A two-electron ZnSe quantum dot in a magnetic field

Two electrons move in a continuous plane with ħω₀ = 2 meV of parabolic confinement and a perpendicular field of 7 T. ZnSe is modelled by one band with m* = 0.16, dielectric constant 9 and |g*| = 1.1, taking 1 hartree = 27211.4 meV and μ_B = 0.057884 meV/T as exact. Is the ground state a singlet or a triplet?

Bounds on ε, on energies and on the fields at which levels change order are rounded outwards (lower ones down, upper ones up). Percentages come from the printed bounds.

In meV, ½ħω_c = 0.057884 × 7/0.16 = 2.53243, ħω = √(2² + 2.53243²) = 3.22695, and the effective hartree is 27211.4 × 0.16/9² = 53.7509. So the relative motion is p² + r²/4 + λ/r with λ = √(53.7509/3.22695) = 4.08128. If λ/r raises its lowest level of angular momentum m by ε, the energy is 3.22695(2 + m + ε) − 2.53243m, less 1.1 × 0.057884 × 7 = 0.44571 for the triplets of odd m. Only m ≥ 0 can win.

In the free state, Bazley gives ε ≥ min(λ/⟨r⟩, 2), and first order ε ≤ λ⟨r⟩/(2m + 1). The tangent 1/r ≥ 3/2a − r²/2a³ leaves an oscillator.
m | ⟨r⟩ | Bazley | a | tangent | first order
0 | √(π/2) | 2.000 | 2.2 | 2.7827 + 1(√0.2334 − 1), so 2.265 | 5.116
1 | (3/2)√(π/2) | 2.000 | 2.5 | 2.4488 + 2(√0.4776 − 1), so 1.830 | 2.558
2 | (15/8)√(π/2) | 1.736 | 2.8 | 2.1864 + 3(√0.6282 − 1), so 1.564 | 1.919
3 | (35/16)√(π/2) | 1.488 | 3.1 | 1.9748 + 4(√0.7260 − 1), so 1.383 | 1.599
4 | (315/128)√(π/2) | 1.323 | 3.4 | 1.8006 + 5(√0.7923 − 1), so 1.251 | 1.399

Now let f be that state times n powers of r. Rayleigh–Ritz gives upper bounds, and the inner projection λ/r ≥ λ|g⟩⟨g|r|g⟩⁻¹⟨g|, on the functions g = (free Hamiltonian − energy)f, gives lower ones.
m | at λ = 0 | simple bounds | n = 8
0 | 6.454 | [13.762, 22.963] | [15.77456, 15.77457]
1 | 6.703 | [13.156, 14.958] | [13.66190, 13.66191]
2 | 7.843 | [13.444, 14.036] | [13.52209, 13.52210]
3 | 8.092 | [12.893, 13.252] | [12.98115, 12.98116]
4 | 9.232 | [13.501, 13.747] | [13.58058, 13.58059]
The tangent at a = 3.6 puts m = 5 above 13.193 even with the Zeeman term, and rises by about 0.40 for each further m. So the ground state is the m = 3 triplet, with the m = 2 singlet 0.54093 to 0.54095 meV higher. Of the listed m, the simple bounds would leave m = 1 and 3 open.

The first five m have these energies at other fields, where a higher m may lie lower.
B (T) | ħω | λ | m = 0 | m = 1 | m = 2 | m = 3 | m = 4
0 | √(4 + 0²) = 2.000 | 5.184 | [10.835, 10.836] | [11.291, 11.292] | [12.382, 12.383] | [13.798, 13.799] | [15.391, 15.392]
1.75 | √(4 + 0.6331²) = 2.098 | 5.062 | [11.246, 11.247] | [10.987, 10.988] | [11.622, 11.623] | [12.374, 12.375] | [13.531, 13.532]
3.5 | √(4 + 1.266²) = 2.367 | 4.765 | [12.360, 12.361] | [11.442, 11.443] | [11.739, 11.740] | [11.967, 11.968] | [12.840, 12.841]
10.5 | √(4 + 3.799²) = 4.293 | 3.538 | [19.789, 19.790] | [16.589, 16.590] | [16.193, 16.194] | [15.077, 15.078] | [15.602, 15.603]
14 | √(4 + 5.06485²) = 5.44543 | 3.142 | [23.941, 23.942] | [19.721, 19.722] | [19.163, 19.164] | [17.566, 17.567] | [18.108, 18.109]
21 | √(4 + 7.597²) = 7.856 | 2.616 | [32.198, 32.199] | [26.079, 26.080] | [25.348, 25.349] | [22.921, 22.922] | [23.620, 23.621]

These selected pairs of levels provably change order:
m | n | between (T) | width/upper end | time
0 and 1 | 2 | not resolved | – | –
0 and 1 | 3 | 1.044 and 1.127 | 7.4% | 0.23 s
0 and 1 | 4 | 1.09986 and 1.10013 | 0.025% | 0.20 s
0 and 1 | 6 | 1.09997 and 1.09998 | 0.00091% | 0.16 s
1 and 3 | 8 | 4.83638 and 4.83640 | 0.00041% | 0.23 s
1 and 2 | 8 | 5.64784 and 5.64785 | 0.00018% | 0.28 s